Classical Heisenberg spins on the ABC-stacked triangular lattice, with J₁, J₂, J₄ and J₅

The infinite ABC-stacked triangular lattice consists of the integer points (x, y, z) with x − y ≡ z mod 3, with metric R² = x² + xy + y² + 4z². Each site has a classical unit vector S in three dimensions, and H = Σ J Sᵢ·Sⱼ, counting each pair once, with couplings labelled by symmetry class.

class | R² | example | pairs per site
1 | 3 | (0,0,0) to (1,1,0) | 3
2 | 5 | (0,0,0) to (1,0,1) | 3
4 | 9 | (0,0,0) to (3,0,0) | 3
5 | 11 | (0,0,0) to (2,1,1) | 6

Bound the ground-state energy per site, E₀, for (J₁, J₂, J₄, J₅) = (4, 3, −1, −1), (5, 1, 2, −1), (5, 1, 5, −3) and (12, 7, −2, 1).

Decimal bounds are rounded outwards (lower ones down, upper ones up). The field that saturates the spins is rounded up, and gaps come from the printed bounds.

The Luttinger–Tisza method relaxes |S| = 1 on every site to ⟨|S|²⟩ = 1 on average. The energy is then a quadratic form in Fourier modes, so E₀ ≥ min λ(k), where λ is Λ = ½ Σ J e^(ik·r), summed over the separations r. Here k·r = ux + vy + wz.
Λ = J₁(cos(2u−v) + cos(u+v) + cos(u−2v)) + J₂(cos(u+w) + cos(u−v−w) + cos(v−w)) + J₄(cos 3u + cos(3u−3v) + cos 3v) + J₅(cos(3u−v+w) + cos(3u−2v−w) + cos(2u+v+w) + cos(2u−3v−w) + cos(u+2v−w) + cos(u−3v+w))

Symmetric points of the zone give:
k₁ = (0°, 0°, 0°): 3J₁ + 3J₂ + 3J₄ + 6J₅
k₂ = (0°, 0°, 180°): 3J₁ − 3J₂ + 3J₄ − 6J₅
k₃ = (−60°, 60°, 60°): J₂ + 2J₅ − J₁ − J₄
k₄ = (60°, −60°, 120°): −J₁ − J₂ − J₄ − 2J₅

For (4, 3, −1, −1), in terms of each class's mean C = ⟨Sᵢ·Sⱼ⟩, the energy per site is E = 12C₁ + 9C₂ − 3C₄ − 6C₅ ≥ −30. A squared sum of the spins a, b, c, … of a cluster is never negative, and averaging it over the cluster's symmetry images constrains these means. Brackets give the classes of its pairs. Elaborate squares can do better than simple ones, but are listed only where they match the best bound from λ.
On the equilateral triangle a (2,−1,0), b (0,0,0), c (1,1,0) [all pairs in class 1], ⟨|a + b + c|²⟩ = 3 + 6C₁, so L₁ = 1 + 2C₁ ≥ 0.
On the tetrahedron a (2,−1,0), b (0,0,0), c (1,1,0), d (1,0,1) [ab, ac, bc in class 1; ad, bd, cd in 2], ⟨|a + b + c + d|²⟩ = 4 + 6C₁ + 6C₂, so L₂ = 2 + 3C₁ + 3C₂ ≥ 0.
On the tetrahedron a (0,0,0), b (0,3,0), c (1,0,1), d (−1,1,1) [cd in 1; ac, ad in 2; ab in 4; bc, bd in 5], ⟨|a − b + c + d|²⟩ = 4 + 2C₁ + 4C₂ − 2C₄ − 4C₅, so L₃ = 2 + C₁ + 2C₂ − C₄ − 2C₅ ≥ 0. So E + 11 = 3L₁ + L₂ + 3L₃ ≥ 0.
In floating point, λ = 12, 6, −2, −4 at the symmetric points. A numerical search suggests the line k = (q, 0, 180°). Along it, with t = cos q, λ = 12t² + 4t − 10, which is least at t = −1/6, where it is −31/3. The least found is −31/3, at k = (99.6°, 0°, 180°). A grid of N steps along each reciprocal period misses at most B(2π/N)²/8, where B sums bounds on Λ's second derivatives in those phases. With B = 69, the grids N = 8, 64, 8192 (refined only where needed, in interval arithmetic) have the least λ = −10, −10.3236, −10.3333, and so prove E₀ ≥ −15.4, −10.407, −10.3334, in 0.1 s.
Coplanar spins at azimuth k·r on the site at r, with k = (99.6°, 0°, 180°), all at polar angle 90° (as whenever none is given), have C = (−0.425971, −0.222154, 0.654502, 0.209797) and E ≤ −10.3333. So −10.3334 ≤ E₀ ≤ −10.3333. Relative to the size of the upper bound, the gaps were 190% (bonds), 6.5% (squares) and 0.00097% (Luttinger–Tisza, all from the grid and rounding). The lower bound used only ⟨|S|²⟩ = 1, so it holds for every mode. The uniform mode has eigenvalue 12, so at magnetization M, E ≥ −10.3334 + 22.3334M², and a field h ≥ 44.67, which adds −hM, saturates the spins.

For (5, 1, 2, −1), E = 15C₁ + 3C₂ + 6C₄ − 6C₅ ≥ −30.
On the rhombus a (2,−1,0), b (0,0,0), c (3,0,0), d (1,1,0) [ab, ac, ad, bd, cd in 1; bc in 4], ⟨|a + b + c + d|²⟩ = 4 + 10C₁ + 2C₄, so L₄ = 2 + 5C₁ + C₄ ≥ 0.
On the centred triangle a (0,0,0), b (3,0,0), c (1,1,0), d (0,3,0) [ac, bc, cd in 1; ab, ad, bd in 4], ⟨|a + b + c + d|²⟩ = 4 + 6C₁ + 6C₄, so L₅ = 2 + 3C₁ + 3C₄ ≥ 0.
On (0,0,0), (−1,2,0), (2,1,1) [ab in 1; ac, bc in 5], L₆ = ⟨|a + b − c|²⟩ = 3 + 2C₁ − 4C₅ ≥ 0. So E + 23/2 = L₂ + (3/4)L₄ + (7/4)L₅ + (3/2)L₆ ≥ 0.
Here λ = 18, 24, −8, −6 at the symmetric points. The least found is −9.3903, at k = (97.5°, 48.7°, 139.8°). With B = 75, the grids N = 8, 64, 8192 have the least λ = −9.0208, −9.3897, −9.3903, and so prove E₀ ≥ −14.9, −9.481, −9.3904, in 0.2 s.
Coplanar spins with k = (97.5°, 48.7°, 139.8°) have C = (−0.220980, −0.192297, −0.426750, 0.489700) and E ≤ −9.3902. So −9.3904 ≤ E₀ ≤ −9.3902. The gaps were 219% (bonds), 22% (squares) and 0.0021% (Luttinger–Tisza, all from the grid and rounding).

For (5, 1, 5, −3), E = 15C₁ + 3C₂ + 15C₄ − 18C₅ ≥ −51.
On (0,0,0), (3,0,0), (0,3,0) [all pairs in class 4], ⟨|a + b + c|²⟩ = 3 + 6C₄, so L₇ = 1 + 2C₄ ≥ 0. So E + 47/2 = L₂ + L₅ + (9/2)L₆ + 6L₇ ≥ 0.
Here λ = 15, 45, −15, −5 at the symmetric points. The least found is −20.1045, at k = (89.5°, 44.8°, 132.9°). With B = 163, the grids N = 8, 64, 8192 have the least λ = −20.0919, −20.0919, −20.10445, and so prove E₀ ≥ −32.7, −20.29, −20.1045.
Coplanar spins with k = (89.5°, 44.8°, 132.9°) have C = (−0.13186, −0.22463, −0.47392, 0.57466) and E ≤ −20.1044. So −20.1045 ≤ E₀ ≤ −20.1044. The gaps were 154% (bonds), 17% (squares) and 0.00050% (Luttinger–Tisza, all from the grid and rounding).

For (12, 7, −2, 1), E = 36C₁ + 21C₂ − 6C₄ + 6C₅ ≥ −69.
On the tetrahedron a (0,0,0), b (1,1,0), c (−1,2,0), d (0,−1,1) [ab, ac, bc in 1; ad in 2; bd, cd in 5], ⟨|a + b + c + d|²⟩ = 4 + 6C₁ + 2C₂ + 4C₅, so L₈ = 2 + 3C₁ + C₂ + 2C₅ ≥ 0. So E + 57/2 = (9/2)L₁ + 6L₂ + 3L₈ + 6(1 − C₄) ≥ 0.
Here λ = 57, 3, −1, −19 at the symmetric points. The least found is −24.8747, at k = (109.9°, −10.1°, 120°). With B = 133, the grids N = 8, 64, 8192 have the least λ = −24.6985, −24.8708, −24.87467, and so prove E₀ ≥ −35.0, −25.04, −24.8747, in 0.2 s.
Coplanar spins with k = (109.9°, −10.1°, 120°) have C = (−0.486152, −0.096082, 0.908930, 0.016354) and E ≤ −24.8746. So −24.8747 ≤ E₀ ≤ −24.8746. The gaps were 177% (bonds), 15% (squares) and 0.00040% (Luttinger–Tisza, all from the grid and rounding).